Bazley's bounds for Hooke's atom

Two electrons in ℝ³ have H = ½(p₁² + p₂² + r₁² + r₂²) + V in oscillator units, with V = 3/r at distance r. In atomic units that is ω = 1/9. E is the lowest level with relative angular momentum 0 (a singlet) and an unexcited centre of mass.

Bounds are rounded outwards (lower ones down, upper ones up). Gaps and other percentages come from the printed numbers.

Write the state as f(r) times the free exp(−r²/4). On f, H = 3 + K + V, and means ⟨…⟩ have the weight r² exp(−r²/2). Here Krᵏ = k rᵏ − k(k + 1) rᵏ⁻², so Kr² = −6 + 2r² and Kr⁴ = −20r² + 4r⁴. ⟨Krᵏ⟩ = 0 and ⟨r⟩ = μ = 2√(2/π) ≈ 1.595769 give ⟨r⁻¹⟩ = (1/2)μ, ⟨r²⟩ = 3, ⟨r³⟩ = 4μ, ⟨r⁴⟩ = 15, ⟨r⁵⟩ = 24μ, ⟨r⁶⟩ = 105, ⟨r⁷⟩ = 192μ, ⟨r⁸⟩ = 945 and ⟨r⁹⟩ = 1920μ.

K has eigenfunctions f₀ = 1, f₁ = 1 − (1/3)r² and f₂ = 1 − (2/3)r² + (1/15)r⁴, at 0, 2 and 4, and ⟨f₁²⟩ = ⟨1 − (2/3)r² + (1/9)r⁴⟩ = 1 − 2 + 5/3 = 2/3 and ⟨f₂²⟩ = ⟨1 − (4/3)r² + (26/45)r⁴ − (4/45)r⁶ + (1/225)r⁸⟩ = 1 − 4 + 26/3 − 28/3 + 21/5 = 8/15. If P projects on the first n, Schwarz's inequality gives Bazley's V ≥ P(PV⁻¹P)⁻¹P. K plus this smaller operator is an n × n matrix with all other levels untouched, so its levels are lower bounds. V⁻¹ = r/3 needs
⟨f₀|r|f₀⟩ = ⟨r⟩ = μ
⟨f₀|r|f₁⟩ = ⟨r − (1/3)r³⟩ = μ − (4/3)μ = −(1/3)μ
⟨f₁|r|f₁⟩ = ⟨r − (2/3)r³ + (1/9)r⁵⟩ = μ − (8/3)μ + (8/3)μ = μ
⟨f₀|r|f₂⟩ = ⟨r − (2/3)r³ + (1/15)r⁵⟩ = μ − (8/3)μ + (8/5)μ = −(1/15)μ
⟨f₁|r|f₂⟩ = ⟨r − r³ + (13/45)r⁵ − (1/45)r⁷⟩ = μ − 4μ + (104/15)μ − (64/15)μ = −(1/3)μ
⟨f₂|r|f₂⟩ = ⟨r − (4/3)r³ + (26/45)r⁵ − (4/45)r⁷ + (1/225)r⁹⟩ = μ − (16/3)μ + (208/15)μ − (256/15)μ + (128/15)μ = μ.
Normalized, V⁻¹ ≈ [[0.5319, −0.2172, −0.04856], [−0.2172, 0.7979, −0.2974], [−0.04856, −0.2974, 0.9974]], which is inverted before rounding.
n = 1 gives the level 3/(μ) ≈ 1.880 < 2, so E − 3 ≥ 1.879.
For n = 2, inverting and adding K gives [[2.1150, 0.5756], [0.5756, 3.4100]], with lowest eigenvalue 2.7625 − √(0.6475² + 0.5756²) ≈ 1.896 < 4, so E − 3 ≥ 1.896.
For n = 3, inverting and adding K gives [[2.203, 0.720, 0.322], [0.720, 3.645, 0.525], [0.322, 0.525, 5.175]], with lowest eigenvalue 1.902 < 6, so E − 3 ≥ 1.902.

From above, ⟨1/r − (1/3)r⟩ = (1/2)μ − (1/3)μ = (1/6)μ and ⟨1/r − (2/3)r + (1/9)r³⟩ = (1/2)μ − (2/3)μ + (4/9)μ = (5/18)μ give the Ritz matrix [[2.394, 0.977], [0.977, 3.995]], with lowest eigenvalue 3.1945 − √(0.8005² + 0.977²) ≈ 1.931. Here are the bounds on E − 3, with gaps relative to V's shift of this level, about 1.91.
n | lower | upper | gap
1 | 1.879 | 2.394 | 27%
2 | 1.896 | 1.931 | 1.8%
4 | 1.905 | 1.919 | 0.73%
8 | 1.9104 | 1.9159 | 0.29%
16 | 1.9126 | 1.9150 | 0.13%
32 | 1.9136 | 1.9147 | 0.058%
The last step divides the gap by 0.13/0.058 ≈ 2.2 ≈ 2^1.1, and 87% of the rest is the lower bound's, measured from the middle of the final enclosure. Even functions miss the cusp f′(0)/f(0) = 3/2. Inner projections and Rayleigh–Ritz on 4 powers of r, odd ones included (10 ms), give 1.914559088 ≤ E − 3 ≤ 1.914559165. Altogether 4.914559088 ≤ E ≤ 4.914559165.